Temple's bound with a proved gap for a 12-site piece of the triangular lattice in the Hubbard model

The sites, with one orbital each, lie on a triangular grid:

   1
 2   3   4   5
   6       7   8   9
                10  11  12

The 17 nearest-neighbour bonds are 1–2–3–4–5, 7–8–9–10–11–12, 1–3, 2–6, 3–6, 4–7, 5–7, 5–8, 8–10 and 9–11. The Hamiltonian is H = −t Σ hᵢⱼ + U Σ nᵢ↑nᵢ↓, where hᵢⱼ = Σσ (c†ᵢσ cⱼσ + h.c.) hops along a bond. Here t = 1 and U = 4, so energies are in units of t.

With four electrons and total spin 0, this finite lattice model has 1,716 multiplets, with energies E₀ ≤ E₁ ≤ …. We bound E₀ from both sides, using only products of the Hamiltonian with vectors.

Bounds are rounded outwards: lower ones (including Temple's ρ) down, and upper ones (the mean energies) up. Differences and percentages come from the printed numbers.

Temple's inequality says that a state with mean energy m and variance σ² gives E₀ ≥ m − σ²/(ρ − m), provided that m < ρ ≤ E₁. It follows from ⟨(H − E₀)(H − ρ)⟩ ≥ 0. A Ritz value for E₁ is an upper bound, so it can't serve as ρ. But the repulsion is positive, so no level Eⱼ falls as U grows, and at U = 0 all are known. The one-electron levels are −3.0884, −2.6754, −2.0356, −0.6510, 0, 0.1385, 1 (three times), 1.3810, 1.7603 and 2.1707. Listing their occupations from the lowest up, the free singlets begin:

level | occupations | energy
E₀ | 22 | −11.5276
E₁ | 211 | −10.8878
E₂ | 121 | −10.4748
E₃ | 202 | −10.2480
E₄ | 112 | −9.8350
E₅ | 2101 | −9.5032

The free E₁ gives ρ = −10.888, but at U = 4 the best trial state has m = −10.502271, which is above it. So start from E₃ ≥ −10.248 and raise U in steps, with the start and the steps planned from the numerical low spectrum up to the final U. Eⱼ ≥ x means that at most j levels lie below x, so finding i of them in a window under x leaves at most j − i below the window, there and at all larger U. Residuals verify each value to 10⁻⁴ (0.02 s in all, without the planning).

U | known | eigenvalues found below that | conclusion
0.5 | E₃ ≥ −10.248 | −10.2614 | E₂ ≥ −10.262
2.1 | E₂ ≥ −10.262 | −10.2765 | E₁ ≥ −10.277

So ρ = −10.277 is valid at U = 4, whereas such a chain from E₂ is estimated to end near −10.49. The trial states are Lanczos vectors grown from the free ground singlet, which has Σ⟨nᵢ↑nᵢ↓⟩ = 2×0.0219 + 0.0569 + 0.0999 + 0.0175 + 2×0.0194 + 0.0648 + 2×0.0325 + 0.0121 + 0.0002 = 0.3990, and so m ≈ −11.5276 + 4×0.3990. The tridiagonal matrix begins with −9.93, −0.38, 2.64, 1.75, −0.83 on its diagonal and 2.22, 2.98, 8.04, 4.15 beside it. Lehmann's bound is Temple's for the vector of the same Krylov space that makes it highest. Widths are shares of the 0.571 that m gains in all.

Lanczos steps | m ≥ E₀ | σ² | ρ − m | Temple | width | Lehmann | width
0 | −9.931 | 4.95 | −0.346 | no bound | – | no bound | –
1 | −10.424 | 0.415 | 0.147 | −13.25 | 495% | −13.09 | 467%
2 | −10.4577 | 0.177 | 0.1807 | −11.44 | 172% | −11.14 | 119%
3 | −10.482 | 0.0615 | 0.205 | −10.79 | 54% | −10.69 | 36%
4 | −10.491 | 0.0351 | 0.214 | −10.66 | 30% | −10.579 | 15%
6 | −10.498 | 0.00823 | 0.221 | −10.536 | 6.7% | −10.517 | 3.3%
8 | −10.5005 | 0.00600 | 0.2235 | −10.528 | 4.8% | −10.5078 | 1.3%
10 | −10.5020 | 0.00130 | 0.2250 | −10.5078 | 1.0% | −10.5045 | 0.44%
12 | −10.502213 | 0.000189 | 0.225213 | −10.50306 | 0.15% | −10.50268 | 0.082%
15 | −10.502266 | 0.0000276 | 0.225266 | −10.50239 | 0.022% | −10.502328 | 0.011%
20 | −10.502271 | 0.00000036 | 0.225271 | −10.502273 | 0.00035% | −10.502273 | 0.00035%

Taking E₀ ≈ −10.502271, after three steps the upper bound is off by 0.020 and Temple's by 0.29. The inequality allows the admixed states to sit at ρ, 0.225 above E₀, while their typical excitation energy σ²/(m − E₀) is 0.0615/0.020 ≈ 3.1. The numerical E₁ ≈ −9.934 in place of ρ would narrow Temple's last bracket by a factor of 2.52. Temple's result is −10.502273 ≤ E₀ ≤ −10.502271. This singlet is nondegenerate, with the next at least 0.225271 higher.